Frustrating spins 1/2 on a pair of butterflies linked at the wing tips

All 8 sites have spin s = 1/2. H = Σ J Sᵢ·Sⱼ over 12 bonds:
J = 1 on 1–3, 1–4, 2–3, 2–4
J = −1 on 3–7, 4–8, 5–8, 6–7
J = x on 1–2, 5–6, 5–7, 6–8
As x rises from 0, bound the first point x* at which the ground state's total spin changes.

Bounds are rounded outwards (lower ones down, upper ones up), and the intercepts and slopes of the states' lines are rounded up. Percentages come from the printed bounds.

Write H = A + xB. For x ≤ 0, Lieb–Mattis applies to the sublattices {1,2} and {3…8}, of spins 2×1/2 = 1 and 6×1/2 = 3, so S = 2. Let E be the lowest energy with S = 2, and F that of the other 4 sectors. Certified diagonalization (<0.1 s) gives, at x = 0:
S | multiplets | energy ≥ | slope ⟨B⟩ ≤
0 | 14 | −2.621 | −1.226
1 | 28 | −2.658 | −0.534
2 | 20 | −2.718 | 0.990
3 | 7 | −1.817 | 0.996
4 | 1 | −0.001 | 1.001

Split B into solvable pieces, with S(…) summing spins:
  0.5 S₅·S(6,7) ≥ −0.5×(1/2)×(1 + 1) = −0.5; likewise S₆·S(5,8)
  S₁·S₂ ≥ −(1/2)×(1/2 + 1) = −0.75
  0.5 S₅·S₇ ≥ −0.5×(1/2)×(1/2 + 1) = −0.375; likewise S₆·S₈
Pairs in several pieces get their full J: 2×0.5 = 1 on 5–6, 5–7 (and pairs equivalent by symmetry). So B ≥ −2×0.5 − 0.75 − 2×0.375 = −2.5. By Weyl, F ≥ −2.658 − 2.5x while E's state at x = 0 gives E ≤ −2.717 + 0.99x, so x* ≥ 0.059/3.49 ≥ 0.0169.

E and F are concave, so they lie above their chords and below their states' lines ⟨A⟩ + x⟨B⟩. The spin holds while one of E's lines is under F's chords, and has changed once one of F's lines is under E's chords. A coarse scan first finds the spin changed at x = 0.5, so start there.
x = 0.5: E ≥ −2.225 with line −2.714 + 0.981x, and F ≥ −3.25 (S = 0) with line −2.608 − 1.282x.
  −2.717 + 0.99x minus F's chord is −0.059 at 0 and 1.028 at 0.5, so x* ≥ 0.5×0.059/1.087 ≥ 0.027.
  S = 1's line from x = 0, −2.657 − 0.534x, minus E's chord is 0.061 at 0 and −0.699 at 0.5, so x* ≤ 0.5×0.061/0.76 ≤ 0.041.
x = 0.03: E ≥ −2.6877 with line −2.7172 + 0.9895x, and F ≥ −2.6733 (S = 1) with line −2.6568 − 0.5478x.
  [0, 0.03] is safe: at worst, at 0.03, −2.687 < −2.674.
  −2.7172 + 0.9895x minus F's chord is −0.014215 at 0.03 and 1.02755 at 0.5, so x* ≥ 0.03 + 0.47×0.014215/1.041765 ≥ 0.0364.
  −2.6568 − 0.5478x minus E's chord is 0.014466 at 0.03 and −0.7057 at 0.5, so x* ≤ 0.03 + 0.47×0.014466/0.720166 ≤ 0.0395.
x = 0.041: E ≥ −2.6768 with line −2.7172 + 0.9894x, and F ≥ −2.6794 (S = 1) with line −2.6566 − 0.5522x.
  −2.7172 + 0.9894x minus F's chord is −0.014218 at 0.03 and 0.0027654 at 0.041, so x* ≥ 0.03 + 0.011×0.014218/0.0169834 ≥ 0.03920.
  −2.6568 − 0.5478x minus E's chord is 0.014466 at 0.03 and −0.0024598 at 0.041, so x* ≤ 0.03 + 0.011×0.014466/0.0169258 ≤ 0.03941.
x = 0.0393: E ≥ −2.6784 with line −2.7172 + 0.9894x, and F ≥ −2.6784 (S = 1) with line −2.6567 − 0.5516x.
  −2.7172 + 0.9894x minus F's chord is −0.014218 at 0.03 and 0.00008342 at 0.0393, so x* ≥ 0.03 + 0.0093×0.014218/0.01430142 ≥ 0.03924.
  −2.6567 − 0.5516x minus E's chord is 0.00002212 at 0.0393 and −0.0025156 at 0.041, so x* ≤ 0.0393 + 0.0017×0.00002212/0.00253772 ≤ 0.03932.

So 0.03924 ≤ x* ≤ 0.03932. The width is 0.20% of the lower end, and Weyl's bound reached 43% of that end. To first order in x, S = 1 would cross at (−2.658 + 2.718)/(0.99 + 0.534) ≈ 0.0394. Classical spins start to cant near 0.0851. Further diagonalization finds a ground state with S = 1 at x = 0.0394; S = 0 at x = 0.5, 1, 1.5, 2, 3, 5 and 10.